Ground-state bootstrap of three planar rotors with ferromagnetic coupling

The angles φⱼ have period 2π, and nⱼ = −i ∂/∂φⱼ has no cut-off. H = n₁² + n₂² + n₃² + V, with
  V = −cos φ₁ − cos φ₂ − cos φ₃ − 6 cos(φ₁ − φ₃) − 6 cos(φ₂ − φ₃).
Bound the ground energy E₀ on both sides.

Bounds, including derived ones, are rounded outwards (lower ones down, upper ones up). Gaps and growth factors come from the printed numbers.

The ground state is invariant under (φ₁, φ₂, φ₃) → (−φ₁, −φ₂, −φ₃) and (φ₁, φ₂) → (φ₂, φ₁). For an angle θ, write i[H, θ] = 2κm with [θ, m] = i, and V′ = i[m, V]. The stationarity of m sin tθ is the recursion 2κt⟨m cos tθ m⟩ = ⟨V′ sin tθ⟩ − ½κt³⟨cos tθ⟩. For instance, at t = 1:
  θ = φ₁: κ = 1, m = n₁, V′ = sin φ₁ + 6 sin(φ₁ − φ₃)
    ⟨m cos θ m⟩ = 0.25 − 0.25⟨cos φ₁⟩ + 1.5⟨cos φ₃⟩ − 0.25⟨cos 2φ₁⟩ − 1.5⟨cos(2φ₁ − φ₃)⟩
  θ = φ₁ − φ₃: κ = 2, m = 0.5n₁ − 0.5n₃, V′ = 0.5 sin φ₁ − 0.5 sin φ₃ + 6 sin(φ₁ − φ₃) + 3 sin(φ₂ − φ₃)
    ⟨m cos θ m⟩ = (12 + ⟨cos φ₁⟩ + ⟨cos φ₃⟩ − 4⟨cos(φ₁ − φ₃)⟩ + 6⟨cos(φ₁ − φ₂)⟩ − ⟨cos(2φ₁ − φ₃)⟩ − ⟨cos(φ₁ − 2φ₃)⟩ − 12⟨cos(2φ₁ − 2φ₃)⟩ − 6⟨cos(φ₁ + φ₂ − 2φ₃)⟩)/16
  θ = φ₃: κ = 1, m = n₃, V′ = sin φ₃ − 6 sin(φ₁ − φ₃) − 6 sin(φ₂ − φ₃)
    ⟨m cos θ m⟩ = 0.25 + 1.5⟨cos φ₁⟩ + 1.5⟨cos φ₂⟩ − 0.25⟨cos φ₃⟩ − 0.25⟨cos 2φ₃⟩ − 1.5⟨cos(φ₁ − 2φ₃)⟩ − 1.5⟨cos(φ₂ − 2φ₃)⟩

For a real periodic F, H is the local energy ε = (H exp F)/exp F plus a positive form in the operators ∂ⱼ − ∂ⱼF. Take
  F = 0.6 cos φ₁ + 0.6 cos φ₂ + 0.7 cos φ₃ + 0.8 cos(φ₁ − φ₃) + 0.8 cos(φ₂ − φ₃)
  ∂₁F = −0.6 sin φ₁ − 0.8 sin(φ₁ − φ₃)
  ∂₂F = −0.6 sin φ₂ − 0.8 sin(φ₂ − φ₃)
  ∂₃F = −0.7 sin φ₃ + 0.8 sin(φ₁ − φ₃) + 0.8 sin(φ₂ − φ₃)
  ε = −1.885 − 0.96 cos φ₁ − 0.96 cos φ₂ − 1.26 cos φ₃ + 0.18 cos 2φ₁ − 4.4 cos(φ₁ − φ₃) − 0.64 cos(φ₁ − φ₂) + 0.18 cos 2φ₂ − 4.4 cos(φ₂ − φ₃) + 0.245 cos 2φ₃ + 0.48 cos(2φ₁ − φ₃) + 0.56 cos(φ₁ − 2φ₃) + 0.48 cos(2φ₂ − φ₃) + 0.56 cos(φ₂ − 2φ₃) + 0.64 cos(2φ₁ − 2φ₃) + 0.64 cos(φ₁ + φ₂ − 2φ₃) + 0.64 cos(2φ₂ − 2φ₃)
A sum of squares proves ε ≥ −10.53, so E₀ ≥ −10.53.

At level L, an operator O combines products of up to L of V's exponentials, and of up to L − 1 with one nⱼ. Every state has ⟨O†O⟩ ≥ 0, and the ground state is stationary and has ⟨O†[H, O]⟩ ≥ 0 too. The least and greatest ⟨H⟩ that they allow bound E₀, by exactly checked semidefinite duals. The gap is from the lower bound to the best trial energy, relative to the zero-point energy, E₀ − min V ≈ 5.38.

L | operators | lower, from ⟨O†O⟩ alone | lower | upper | gap | seconds
1 | 14 | −10.05 | −9.98 | none | 0.067 | 0.1
2 | 78 | −9.639 | −9.6242 | −8.71 | 6.3×10⁻⁴ | 3

Trial states give E₀ ≤ −9.06 (a product state) and E₀ ≤ −9.6208 (all |nⱼ| ≤ 9). With constraints left out at level 2:

restriction | lower | distance from the best trial energy grows by
no exponential multiplies an nⱼ | −9.690 | ×20
⟨O†[H, O]⟩ ≥ 0 only at level 1, stationarity kept | −9.637 | ×4.8
no new operator uses φ₁ or φ₂ | −9.6304 | ×2.8
no new operator uses φ₁ − φ₃ or φ₂ − φ₃ | −9.648 | ×8.0
no new operator uses φ₃ | −9.6265 | ×1.7

The constraints bound other means too. The last two columns are uncertified.

mean of | certified at level 2, with ⟨H⟩ ≤ the trial energy | an optimum of ⟨O†O⟩ ≥ 0 at level 1 | product state
cos(φ₁ − φ₃) | [0.8105, 0.8116] | 0.81 | 0.77
cos φ₁ | [0.7999, 0.8029] | 0.80 | 0.86
cos φ₃ | [0.8239, 0.8268] | 0.82 | 0.89
n₁² | [0.7527, 0.7590] | 0.63 | 0.83
n₁n₂ | [−0.0863, −0.0811] | −0.072 | 0 within 10⁻⁴
n₃² | [1.0274, 1.0320] | 0.87 | 1.12

O = −0.9 sin φ₁ − 0.9 sin φ₂ − sin φ₃ has zero mean, ⟨O[H, O]⟩ ≤ 1.883 and ⟨O²⟩ ≥ 1.366, so E₁ − E₀ ≤ 1.379 (diagonalization gives 1.269). The harmonic approximation min V + ½Σω, with min V ≈ −15 and ω ≈ 1.41, 3.74, 6.16, gives −9.345, which is provably too high.